The band edge of a layered potential

(a) A particle on the line has H = −d²/dx² + V (ħ²/2m = 1). V is periodic, and each period has layers of widths w = (1/2, 1/2, 1/2, 1/4) and heights h = (0, 16, 0, 4). Enclose the bottom E₀ of the spectrum.
(b) As in (a), with h = (0, 16, 3, 4).
(c) As in (a), with h = (0, 16, 8, 4).

Bounds are rounded outwards (lower ones down, upper ones up), the free gap is rounded down, and the rank-one test's sum is rounded up. Percentages come from the rounded numbers as printed.

(a) The bottom belongs to a periodic function, and H ≥ V + W′ − W² for any W. The mean of V is μ = (8 + 1)/(7/4) = 36/7, an upper bound. With W′ = μ − V, W passes the interfaces at 0, 18/7, −20/7, −2/7, 0 plus a constant, so centring it gives E₀ ≥ 36/7 − (19/7)² = −109/49 > −2.23, no better than min V.

On one period −d²/dx² ≥ Δ(1 − |1⟩⟨1|), with Δ ≤ 4π²/(Σw)², the free gap, and |1⟩ the normalized constant. By Cauchy–Schwarz, H ≥ E if E < Δ and Σw/(h + Δ − E) ≤ Σw/Δ. Here 64π²/49 > 25/2 = Δ, and E = 8/3 passes the rank-one test: 3/59 + 3/155 + 3/59 + 3/166 ≤ 0.13913 ≤ 7/50. So E₀ ≥ 8/3 > 2.66.

For an upper bound let g be periodic with mean zero and g″ = V − μ, so that ∫Vg = −∫g′². At depth t in each layer, the first-order correction is
  g = 23/56 − t/7 − 18t²/7: ∫g′² = 127/98, ∫g² = 3323/94080
  g = −17/56 − 19t/7 + 38t²/7: ∫g′² = 361/294, ∫g² = 4561/31360
  g = −17/56 + 19t/7 − 18t²/7: ∫g′² = 127/98, ∫g² = 3323/94080
  g = 23/56 + t/7 − 4t²/7: ∫g′² = 1/588, ∫g² = 8167/188160
In all ∫g′² = 107/28, ∫g² = 465/1792 and ∫(V − μ)g² = 6857/5880. So 1 + (2/3)g gives E₀ ≤ 36/7 + (−214/63 + 6857/13230)/(7/4 + 155/1344) < 3.60.

So 2.66 ≤ E₀ ≤ 3.60, a gap of 61% of the depth below V's mean (1.55). Numerically (uncertified) E₀ ≈ 3.590. On the same scale the lower bounds −2.23 and 2.66 miss it by 375% and 60%, and the upper bounds 5.15 and 3.60 by 101% and 0.65%.

(b) The mean of V is μ = (8 + 3/2 + 1)/(7/4) = 6, an upper bound. With W′ = μ − V, W passes the interfaces at 0, 3, −2, −1/2, 0 plus a constant, so centring it gives E₀ ≥ 6 − (5/2)² = −1/4 = −0.25, no better than min V.

Here 64π²/49 > 25/2 = Δ, and E = 11/3 passes the rank-one test: 3/53 + 3/149 + 3/71 + 3/154 ≤ 0.1385 ≤ 7/50. So E₀ ≥ 11/3 > 3.666.

At depth t in each layer, the first-order correction is
  g = 101/224 + 5t/28 − 3t²: ∫g′² = 1957/1568, ∫g² = 75107/1505280
  g = −47/224 − 79t/28 + 5t²: ∫g′² = 5143/4704, ∫g² = 1859/14336
  g = −83/224 + 61t/28 − 3t²/2: ∫g′² = 1747/1568, ∫g² = 34403/1505280
  g = 11/32 + 19t/28 − t²: ∫g′² = 481/9408, ∫g² = 125863/3010560
In all ∫g′² = 1571/448, ∫g² = 35013/143360 and ∫(V − μ)g² = 6491/7680. So 1 + (2/3)g gives E₀ ≤ 6 + (−1571/504 + 6491/17280)/(7/4 + 11671/107520) < 4.525.

So 3.666 ≤ E₀ ≤ 4.525, a gap of 57% of the depth below V's mean (1.51). Numerically (uncertified) E₀ ≈ 4.4870. On the same scale the lower bounds −0.250 and 3.666 miss it by 314% and 54%, and the upper bounds 6.000 and 4.525 by 100% and 2.5%.

(c) The mean of V is μ = (8 + 4 + 1)/(7/4) = 52/7, an upper bound. With W′ = μ − V, W passes the interfaces at 0, 26/7, −4/7, −6/7, 0 plus a constant, so centring it gives E₀ ≥ 52/7 − (16/7)² = 108/49 > 2.20.

Here 64π²/49 > 25/2 = Δ, and E = 19/4 passes the rank-one test: 2/31 + 2/95 + 2/63 + 1/47 ≤ 0.1386 ≤ 7/50. So E₀ ≥ 19/4 = 4.75.

At depth t in each layer, the first-order correction is
  g = 29/56 + 5t/7 − 26t²/7: ∫g′² = 361/294, ∫g² = 407/4480
  g = −3/56 − 3t + 30t²/7: ∫g′² = 111/98, ∫g² = 99/896
  g = −27/56 + 9t/7 + 2t²/7: ∫g′² = 43/42, ∫g² = 961/31360
  g = 13/56 + 11t/7 − 12t²/7: ∫g′² = 67/196, ∫g² = 7583/188160
In all ∫g′² = 313/84, ∫g² = 7319/26880 and ∫(V − μ)g² = 297/1960. So 1 + (3/4)g gives E₀ ≤ 52/7 + (−1565/448 + 2673/31360)/(7/4 + 21957/143360) < 5.64.

So 4.75 ≤ E₀ ≤ 5.64, a gap of 47% of the depth below V's mean (1.88). Numerically (uncertified) E₀ ≈ 5.549. On the same scale the lower bounds 2.20 and 4.75 miss it by 178% and 43%, and the upper bounds 7.43 and 5.64 by 100% and 4.8%.